Ising model on the stacked triangular lattice, with J₁, J₂, J₃, J₃′ and J₆

The infinite stacked triangular lattice consists of the integer points (x, y, z), with metric R² = x² + xy + y² + 2z². Each site has a spin σ = ±1, and H = Σ J σᵢσⱼ, counting each pair once, with couplings labelled by symmetry class.

class | R² | example | pairs per site
1 | 1 | (0,0,0) to (1,0,0) | 3
2 | 2 | (0,0,0) to (0,0,1) | 1
3 | 3 | (0,0,0) to (1,0,1), Δz = ±1 | 6
3′ | 3 | (0,0,0) to (1,1,0), Δz = 0 | 3
6 | 6 | (0,0,0) to (2,0,1) | 6

Bound the ground-state energy per site, E₀, for (J₁, J₂, J₃, J₃′, J₆) = (4, 2, 1, −1, 1), (4, −2, 1, 1, 1), (4, 3, −2, −3, 1), (5, −1, 2, −1, 1) and (12, 2, 4, 1, 2).

With spatial averages C = ⟨σᵢσⱼ⟩, the energy per site is E = 3J₁C₁ + J₂C₂ + 6J₃C₃ + 3J₃′C₃′ + 6J₆C₆. An inequality that holds in every state of a small cluster can be averaged over all the cluster's symmetry images. That makes it a linear constraint on these moments in any configuration, periodic or not. Below, a, b, c, … are the values on a cluster's sites, in order, and brackets give the classes of their pairs. Each step adds a constraint that the last optimum violates, and minimizes E again. The steps were picked from a wider search, with the final certificate known.

For (4, 2, 1, −1, 1), E = 12C₁ + 2C₂ + 6C₃ − 3C₃′ + 6C₆. Term by term, E ≥ −29 at the moments (C₁, C₂, C₃, C₃′, C₆) = (−1, −1, −1, 1, −1).
On the triangle a (0,0,0), b (1,0,0), c (2,0,1) [ab in class 1; bc in 3; ac in 6], ⟨(a+b+c)²⟩ = 3 + 2C₁ + 2C₃ + 2C₆ ≥ 1, as the sum is odd, so L₁ = 1 + C₁ + C₃ + C₆ ≥ 0. It was −2 at the last optimum; now linear programming gives E ≥ −17 at (−1, −1, −1, 1, 1).
On the equilateral triangle a (0,0,0), b (1,0,0), c (0,1,0) [all pairs in class 1], (a+b+c)² ≥ 1 gives L₂ = 1 + 3C₁ ≥ 0. It was −2; now E ≥ −13 at (−1/3, −1, −1, 1, 1/3).
On (0,0,0), (1,0,0), (0,0,1) [ab in 1; ac in 2; bc in 3], (a+b+c)² ≥ 1 gives L₃ = 1 + C₁ + C₂ + C₃ ≥ 0. It was −4/3, but (−1/3, −1, 1/3, 1, −1) still reaches −13.
On (2,0,0), (0,1,0), (0,0,1) [bc in 3; ab in 3′; ac in 6], (a−b+c)² ≥ 1 gives L₄ = 1 − C₃ − C₃′ + C₆ ≥ 0. It was −4/3; now E ≥ −35/3 at (−1/3, −1/3, −1/3, 1, −1/3).
On a (0,0,0), b (1,0,0), c (0,1,0), d (0,0,1), e (1,0,1) [ab, ac, bc, de in 1; ad, be in 2; ae, bd, cd, ce in 3], ⟨(a+b+c+d+e)²⟩ = 5 + 8C₁ + 4C₂ + 8C₃ ≥ 1, so L₅ = 1 + 2C₁ + C₂ + 2C₃ ≥ 0. It was −2/3; now E ≥ −31/3 at (−1/3, 1/3, −1/3, 1, −1/3).
The certificate is E + 31/3 = 4L₁ + (4/3)L₂ + 2L₄ + 2L₅ + (1 − C₃′), in which no term is negative. From above, a search of periodic cells suggests σ = −1 only where 2x − 2y + 3z ≡ 0, 1, 4 mod 6 (6-site cell). Per cell 12 of 18, 2 of 6, 24 of 36, 0 of 18 and 24 of 36 pairs are antiparallel, which matches the optimum, so E₀ = −31/3.
Relative to the ordering energy (a uniformly random configuration’s energy minus this one’s), 31/3, the gap went 181%, 65%, 26%, 26%, 13%, 0, and dropping one constraint reopens it to 35% (L₁), 26% (L₂), 26% (L₄) or 13% (L₅). For general couplings the multipliers are 3J₃ + 3J₆ − J₂ on L₁, (3J₁ − J₂ − 3J₃ − 3J₆)/3 on L₂, J₂ − 3J₃ + 3J₆ on L₄, J₂ on L₅ and 3J₃ − J₂ − 3J₃′ − 3J₆ on (1 − C₃′). Varying J₃ alone, the proof holds for 2/3 ≤ J₃ ≤ 5/3. Below 2/3 the structure is beaten by σ = −1 only where y + z ≡ 0 mod 2 (2-site cell), with moments (−1/3, −1, 1/3, −1/3, −1).

For (4, −2, 1, 1, 1), E = 12C₁ − 2C₂ + 6C₃ + 3C₃′ + 6C₆. With L₁ to L₅, E ≥ −13 at (−1/3, 1, −2/3, −1, 0).
On (2,0,0), (0,1,0), (1,2,0) [all pairs in class 3′], (a+b+c)² ≥ 1 gives L₆ = 1 + 3C₃′ ≥ 0. It was −2; now E ≥ −11 at (−1/3, 1, −2/3, −1/3, 0).
On (0,0,0), (0,1,0), (1,0,1) [ab in 1; ac, bc in 3], (a+b+c)² ≥ 1 gives L₇ = 1 + C₁ + 2C₃ ≥ 0. It was −2/3, but (−1/3, 1, −1/3, −1/3, −1/3) still reaches −11.
On a (−1,0,0), b (0,0,0), c (0,1,0), d (0,−1,1), e (1,0,1) [ab, bc in 1; ad, bd, be, ce in 3; ac, de in 3′; ae, cd in 6], ⟨(a+b+c+d+e)²⟩ = 5 + 4C₁ + 8C₃ + 4C₃′ + 4C₆ ≥ 1, so L₈ = 1 + C₁ + 2C₃ + C₃′ + C₆ ≥ 0. It was −2/3, but (−1/3, 1, 1/3, −1/3, −1) still reaches −11.
On the tetrahedron a (0,0,0), b (0,0,1), c (0,2,0), d (2,0,1) [ab in 2; bc, cd, da in 6], one of a = b, b ≠ c, c ≠ d, d ≠ a must fail. Their failure rates obey (1 − C₂)/2 + 3(1 + C₆)/2 ≥ 1, or L₉ = 2 − C₂ + 3C₆ ≥ 0. It was −2; now E ≥ −9 at (−1/3, 1, −1/3, 1/3, −1/3).
The certificate is E + 9 = 3L₂ + 3L₈ + L₉ + (1 − C₂). Take σ = −1 only where x − y ≡ 0, 1 mod 4 (4-site cell). Per cell 8 of 12, 0 of 4, 16 of 24, 4 of 12 and 16 of 24 pairs are antiparallel, which matches the optimum, so E₀ = −9.
Relative to the ordering energy, 9, the gap went 44%, 22%, 22%, 22%, 0, and dropping one constraint reopens it to 67% (L₂), 22% (L₈) or 22% (L₉). The simpler choice of σ = −1 only where y + z ≡ 0 mod 2 (2-site cell) has moments (−1/3, −1, 1/3, −1/3, −1), so the certificate's nonzero term is 1 − C₂ = 2, and it lies 2 above the lower bound.

For (4, 3, −2, −3, 1), E = 12C₁ + 3C₂ − 12C₃ − 9C₃′ + 6C₆. With L₁ to L₉, E ≥ −22 at (−1/3, −1, 1, 1, 1).
On the sites of L₁, (a+b−c)² ≥ 1 gives L₁₀ = 1 + C₁ − C₃ − C₆ ≥ 0. It was −4/3; now E ≥ −18 at (−1/3, −1, 1, −1/3, −1/3).
The certificate is E + 18 = 3L₂ + 9L₄ + 3L₁₀ + 3(1 + C₂). Take σ = −1 only where 2x − 2y + 3z ≡ 0, 1, 2 mod 6 (6-site cell). Per cell 12 of 18, 6 of 6, 12 of 36, 0 of 18 and 12 of 36 pairs are antiparallel, and the moments are (−1/3, −1, 1/3, 1, 1/3), so E₀ = −18.
Relative to the ordering energy, 18, the gap went 22%, 0, and dropping one constraint reopens it to 22% (L₂), 89% (L₄) or 22% (L₁₀). The simpler choice of σ = −1 only where x − y − z ≡ 0 mod 3 (3-site cell) has moments (−1/3, −1/3, 1/3, 1, 1/3), so the certificate's nonzero term is 1 + C₂ = 2/3, and it lies 3·(2/3) = 2 above the lower bound.

For (5, −1, 2, −1, 1), E = 15C₁ − C₂ + 12C₃ − 3C₃′ + 6C₆. With L₁ to L₁₀, E ≥ −15 at (−1/3, 1, −1/3, 1, −1/3).
The certificate is E + 15 = 6L₁ + 2L₂ + 3L₇ + (1 − C₂) + 3(1 − C₃′). Take σ = −1 only where x − y ≡ 0 mod 3 (3-site cell). Per cell 6 of 9, 0 of 3, 12 of 18, 0 of 9 and 12 of 18 pairs are antiparallel, which matches the optimum, so E₀ = −15.
Relative to the ordering energy, 15, dropping one constraint reopens the gap to 27% (L₂) or 13% (L₇). Dropping just L₁ costs nothing. As C₆ = −1/3 + L₁ − (1/6)L₂ − (1/2)L₇, any configuration within ε of E₀ has −1/3 − (1/6)ε ≤ C₆ ≤ −1/3 + (1/6)ε.

For (12, 2, 4, 1, 2), E = 36C₁ + 2C₂ + 24C₃ + 3C₃′ + 12C₆. With L₁ to L₁₀, E ≥ −67/3 at (−1/3, 1/3, −1/3, 1/3, −1/3).
On a (1,−1,0), b (−1,0,0), c (0,0,0), d (0,1,0), e (0,−1,1), f (0,0,1), g (1,0,1), k (−1,1,1) [ac, bc, cd, ef, fg, fk in 1; cf in 2; ae, af, ag, be, bf, bk, ce, cg, ck, df, dg, dk in 3; ab, ad, bd, eg, ek, gk in 3′; ak, bg, de in 6], ⟨(a+b+2c+d+e+f+g+k)²⟩ = 11 + 18C₁ + 4C₂ + 30C₃ + 12C₃′ + 6C₆ ≥ 1, so L₁₁ = 5 + 9C₁ + 2C₂ + 15C₃ + 6C₃′ + 3C₆ ≥ 0. It was −4/3; now E ≥ −65/3 at (−1/3, 1/3, −1/3, 5/9, −1/3).
The certificate is E + 65/3 = (21/2)L₁ + (17/3)L₂ + L₅ + 2L₇ + (1/2)L₁₁. Take σ = −1 only where x − y + 3z ≡ 0, 1, 3 mod 6 (6-site cell). Per cell 12 of 18, 2 of 6, 24 of 36, 4 of 18 and 24 of 36 pairs are antiparallel, which matches the optimum, so E₀ = −65/3.
Relative to the ordering energy, 65/3, the gap went 3.1%, 0, and dropping one constraint reopens it to 11% (L₁), 52% (L₂), 3.1% (L₅), 6.2% (L₇) or 3.1% (L₁₁). For general couplings the multipliers are (12J₆ − 3J₃′)/2 on L₁, (3J₁ − J₂ − 3J₃ + J₃′ − 3J₆)/3 on L₂, J₂ − J₃′ on L₅, 3J₃ − J₂ − 2J₃′ − 3J₆ on L₇ and J₃′/2 on L₁₁. Varying J₃ alone, the proof holds for 10/3 ≤ J₃ ≤ 29/3. Below 10/3 the structure is beaten by σ = −1 only where y + z ≡ 0 mod 2 (2-site cell), with moments (−1/3, −1, 1/3, −1/3, −1). Above 29/3 it is beaten by σ = −1 only where z ≡ 0 mod 2 (2-site cell), with moments (1, −1, −1, 1, −1).

The searches whose results were kept took 1 s.